A donor in a square quantum well in a strong magnetic field

A unit charge sits at the origin, and the electron is kept to −0.5 < z < 0.5 by hard walls, with no image forces. In effective atomic units the nonrelativistic electron has H = ½(p + A)² − 500 − 1/r, with A = 500(−y, x, 0), so B = 1000, and the lowest Landau level is at 0. In the 3D continuum, enclose E, the second level with L_z = −1.

Bounds, including those on constants and percentages, are rounded outwards (lower ones down, upper ones up), as are the least and greatest depths. Gaps and percentages come from the printed numbers.

Binding is measured from the empty well's second level, 2π² ≈ 19.739209.

The Landau level n costs 1000n. Let Vₙ(z) be the attraction's element between levels 0 and n. A unit charge at the origin has V₀ = √500·[(1 − 2ζ²)g + 2ζ]/2, with ζ = √500·|z| and g = √π exp(ζ²) erfc ζ. That peaks at ½√(500π) ≤ 19.9, where (Vₙ/V₀)² = 1/8, 3/64 and 25/1024 for n = 1, 2, 3, and falls as 1/|z| − 0.002/|z|³. On n ≥ 1, a computed matrix norm gives 1/r ≤ 0.73n√B, so the attraction and E use at most 0.73/√1000 + 19.740/1000 ≤ 0.043 of those levels' cost. Completing the square on them puts E between the second levels of the 1D wells V₀ and
  W = V₀ + Y/0.957,  Y = Σ Vₙχₙ over all n ≥ 1.
Freezing z gives χₙ = Vₙ/(1000n), and Schur's test allows the smoothed χₙ = (1000n + ½p_z²)⁻¹Vₙ, taken on the whole line. The table's Y is summed from unrounded Vₙ.
z | axial attraction | V₀ | V₁ | V₂ | frozen Y | smoothed Y
0 | ∞ | 19.8 | 7.01 | 4.3 | 0.066 | 0.048
0.015 | 66.7 | 18.4 | 5.74 | 3.1 | 0.040 | 0.034
0.03 | 33.3 | 16.1 | 4.01 | 1.8 | 0.018 | 0.018
0.06 | 16.7 | 12.0 | 1.87 | 0.58 | 0.0037 | 0.0045
0.12 | 8.33 | 7.43 | 0.509 | 0.078 | 2.6e-4 | 3.4e-4
0.3 | 3.33 | 3.26 | 0.0477 | 0.0017 | 2.3e-6 | 2.4e-6

The nodes of u″ = −q²u, q² = 2(depth + ε), count the levels below ε. Take ε = 14.74 with the frozen W's greatest depth in each step, and ε = 15.62 with V₀'s least. Start from u(0) = 0, by symmetry, and carry q and u′/u unrounded.
z | greatest | q | final u′/u | least | q | final u′/u
0 to 0.06 | 19.9 | 8.32 | 15.3 | 11.9 | 7.42 | 15.6
0.06 to 0.09 | 12.1 | 7.33 | 9.30 | 9.23 | 7.05 | 9.53
0.09 to 0.12 | 9.27 | 6.93 | 6.11 | 7.41 | 6.79 | 6.30
0.12 to 0.14 | 7.44 | 6.66 | 4.64 | 6.53 | 6.66 | 4.80
0.14 to 0.17 | 6.56 | 6.53 | 2.93 | 5.51 | 6.50 | 3.07
0.17 to 0.2 | 5.53 | 6.37 | 1.56 | 4.76 | 6.38 | 1.67
0.2 to 0.23 | 4.78 | 6.25 | 0.362 | 4.19 | 6.29 | 0.448
0.23 to 0.27 | 4.21 | 6.16 | −1.17 | 3.6 | 6.20 | −1.10
0.27 to 0.31 | 3.62 | 6.06 | −2.80 | 3.16 | 6.13 | −2.76
0.31 to 0.36 | 3.17 | 5.98 | −5.43 | 2.73 | 6.06 | −5.42
0.36 to 0.5 | 2.75 | 5.91 | −369000 | 1.98 | 5.93 | 14400 (after a node)
With 0 and 1 nodes in z > 0, 14.74 ≤ E ≤ 15.62.

With fine steps, and χ₁ to χ_N smoothed and used in the trial f(z)(|0⟩ + Σχₙ|n⟩):
N | lower | upper | gap/binding | seconds
0 | 15.21623 | 15.21681 | 0.013% | 0.2
1 | 15.21621 | 15.21667 | 0.010% | 0.2
3 | 15.21620 | 15.21666 | 0.010% | 0.2
Relative gaps use the electron's binding energy at the best upper bound, 4.522549. The adiabatic approximation, which keeps V₀ alone, has its level between 15.21648 and 15.21681. So the fine steps account for a gap of at most 0.0073%, and that approximation misses at most 0.013% of the binding.

The adiabatic state has ⟨V₀⟩ ≈ 4.58 and √⟨z²⟩ ≈ 0.261 (uncertified), and rms distance from the axis √(4/1000) ≈ 0.0632.

Varying B:
B | lower | upper
1000 | 15.21620 | 15.21666
3000 | 14.97016 | 14.97056
7000 | 14.86700 | 14.86740
15000 | 14.81390 | 14.81431
30000 | 14.78573 | 14.78614